A relativistic kinetic energy with a linear-plus-cubic potential in three dimensions

(a) A particle in three dimensions has H = √(p² + M²) + V with M = 1 and V = 2r³ + r/2 (ħ = c = 1). Enclose its lowest energy E₀ with angular momentum ℓ = 1.
(b) As in (a), with ℓ = 2.
(c) As in (a), with ℓ = 3.

Bounds are rounded outwards (lower ones down, upper ones up), and Kato's constant is rounded down. Gaps and percentages come from the rounded numbers as printed.

(a) Writing ψ = rYf(r), with Y a spherical harmonic, makes f a radial function in 5 dimensions, on which |p| acts as it does there. As e^(−t|p|) preserves positivity, Barta's |p| ≥ (|p|φ)/φ holds for φ > 0. On the Poisson kernel b(b² + r²)^(−3), and on its integral over b, |p| acts as −∂/∂b. By Cauchy–Schwarz, √(p² + M²) ≥ k|p| + M√(1 − k²) for 0 ≤ k ≤ 1.

Kato's inequality has the constant π/2 > 25/16 here, so |p| ≥ (25/16)/r. With k = 12/13 and U = V + (12/13)((25/16)/r),
  r(U − 82/27) = 2r⁴ + r²/2 − 82r/27 + 75/52 = (r − 2/3)²(2r² + 8r/3 + 19/6) + 49/1404 ≥ 0
so E₀ ≥ 82/27 + 5/13 = 1201/351 > 3.42.

φ = (4/9 + r²)^(−2) gives |p| ≥ (8/3)/(4/9 + r²). With k = 12/13 and U = V + (12/13)((8/3)/(4/9 + r²)),
  (9r² + 4)(U − 91/25) = 18r⁵ + 25r³/2 − 819r²/25 + 2r + 2468/325 = (r − 3/4)²(18r³ + 27r² + 343r/8 + 1673/200) + 8(r − 3/5)² + 97r/3200 + 71/8320 ≥ 0
so E₀ ≥ 91/25 + 5/13 = 1308/325 > 4.02.

φ = (1 + r²)^(−3) gives |p| ≥ (5 − r²)/(1 + r²). With k = 24/25 and U = V + (24/25)((5 − r²)/(1 + r²)),
  (r² + 1)(U − 98/25) = 2r⁵ + 5r³/2 − 122r²/25 + r/2 + 22/25 = r(r − 3/4)²(2r² + 3r + 47/8) + (449/200)(r − 5/8)² + r/640 + 39/12800 ≥ 0
so E₀ ≥ 98/25 + 7/25 = 21/5 = 4.2.

Upper bound. The state f = e^(−a²r²/2) has ⟨H⟩ ≤ √(5a²/2 + 1) + 16/(√π·a³) + 4/(3√π·a), by concavity of the root. That is least near a = 2.12, and a = 2 gives E₀ ≤ √11 + 2/√π + 2/(3√π) = 8/(3√π) + √11 < 4.83.

So 4.20 ≤ E₀ ≤ 4.83, a gap of 17% of the height above M + min V (3.66). Numerically (uncertified) E₀ ≈ 4.659. On the same scale the lower bounds 3.42, 4.02 and 4.20 miss it by 34%, 17% and 13%, and the upper by 4.7%.

(b) Writing ψ = r²Yf(r), with Y a spherical harmonic, makes f a radial function in 7 dimensions, on which |p| acts as it does there. On the Poisson kernel b(b² + r²)^(−4), and on its integral over b, |p| acts as −∂/∂b.

Kato's inequality has the constant 8/π > 5/2 here, so |p| ≥ (5/2)/r. With k = 24/25 and U = V + (24/25)((5/2)/r),
  r(U − 22/5) = 2r⁴ + r²/2 − 22r/5 + 12/5 = (r − 3/4)²(2r² + 3r + 911/360) + (121/90)(r − 75/88)² ≥ 0
so E₀ ≥ 22/5 + 7/25 = 117/25 = 4.68.

φ = (9/16 + r²)^(−3) gives |p| ≥ (9/2)/(9/16 + r²). With k = 24/25 and U = V + (24/25)((9/2)/(9/16 + r²)),
  (16r² + 9)(U − 5) = 32r⁵ + 26r³ − 80r² + 9r/2 + 603/25 = r(r − 5/6)²(32r² + 160r/3 + 278/3) + (1010/27)(r − 4/5)² + 121/675 ≥ 0
so E₀ ≥ 5 + 7/25 = 132/25 = 5.28.

φ = (121/100 + r²)^(−4) gives |p| ≥ (77/10 − 10r²/11)/(121/100 + r²). With k = 24/25 and U = V + (24/25)((77/10 − 10r²/11)/(121/100 + r²)),
  (100r² + 121)(U − 127/25) = 200r⁵ + 292r³ − 6548r²/11 + 121r/2 + 3113/25 = (r − 4/5)²(200r³ + 320r² + 676r + 1404/55) + 256(r − 13/20)² + 827r/550 + 31/1375 ≥ 0
so E₀ ≥ 127/25 + 7/25 = 134/25 = 5.36.

Upper bound. The state f = e^(−a²r²/2) has ⟨H⟩ ≤ √(7a²/2 + 1) + 128/(5√π·a³) + 8/(5√π·a), by concavity of the root. That is least near a = 2.27, and a = 7/3 gives E₀ ≤ 19√2/6 + 3456/(1715√π) + 24/(35√π) < 6.01.

So 5.36 ≤ E₀ ≤ 6.01, a gap of 13% of the height above M + min V (4.86). Numerically (uncertified) E₀ ≈ 5.859. On the same scale the lower bounds 4.68, 5.28 and 5.36 miss it by 24%, 12% and 10%, and the upper by 3.1%.

(c) Writing ψ = r³Yf(r), with Y a spherical harmonic, makes f a radial function in 9 dimensions, on which |p| acts as it does there. On the Poisson kernel b(b² + r²)^(−5), and on its integral over b, |p| acts as −∂/∂b.

Kato's inequality has the constant 9π/8 > 7/2 here, so |p| ≥ (7/2)/r. With k = 24/25 and U = V + (24/25)((7/2)/r),
  r(U − 28/5) = 2r⁴ + r²/2 − 28r/5 + 84/25 = 2(r² − 7/10)² + (33/10)(r − 28/33)² + 7/1650 ≥ 0
so E₀ ≥ 28/5 + 7/25 = 147/25 = 5.88.

φ = (1 + r²)^(−4) gives |p| ≥ 8/(1 + r²). With k = 24/25 and U = V + (24/25)(8/(1 + r²)),
  (r² + 1)(U − 152/25) = 2r⁵ + 5r³/2 − 152r²/25 + r/2 + 8/5 = (r − 5/6)²(2r³ + 10r²/3 + 20r/3 + 5237/2850) + (2254/2565)(r − 17/28)² ≥ 0
so E₀ ≥ 152/25 + 7/25 = 159/25 = 6.36.

φ = (1 + r²)^(−5) gives |p| ≥ (9 − r²)/(1 + r²). With k = 24/25 and U = V + (24/25)((9 − r²)/(1 + r²)),
  (r² + 1)(U − 187/30) = 2r⁵ + 5r³/2 − 1079r²/150 + r/2 + 361/150 = r(r − 9/10)²(2r² + 18r/5 + 184/25) + (1177/375)(r − 7/8)² + 233r/7500 + 29/8000 ≥ 0
so E₀ ≥ 187/30 + 7/25 = 977/150 > 6.51.

Upper bound. The state f = e^(−a²r²/2) has ⟨H⟩ ≤ √(9a²/2 + 1) + 256/(7√π·a³) + 64/(35√π·a), by concavity of the root. That is least near a = 2.39, and a = 5/2 gives E₀ ≤ √466/4 + 2048/(875√π) + 128/(175√π) < 7.13.

So 6.51 ≤ E₀ ≤ 7.13, a gap of 10% of the height above M + min V (5.98). Numerically (uncertified) E₀ ≈ 6.980. On the same scale the lower bounds 5.88, 6.36 and 6.51 miss it by 18%, 10% and 7.9%, and the upper by 2.5%.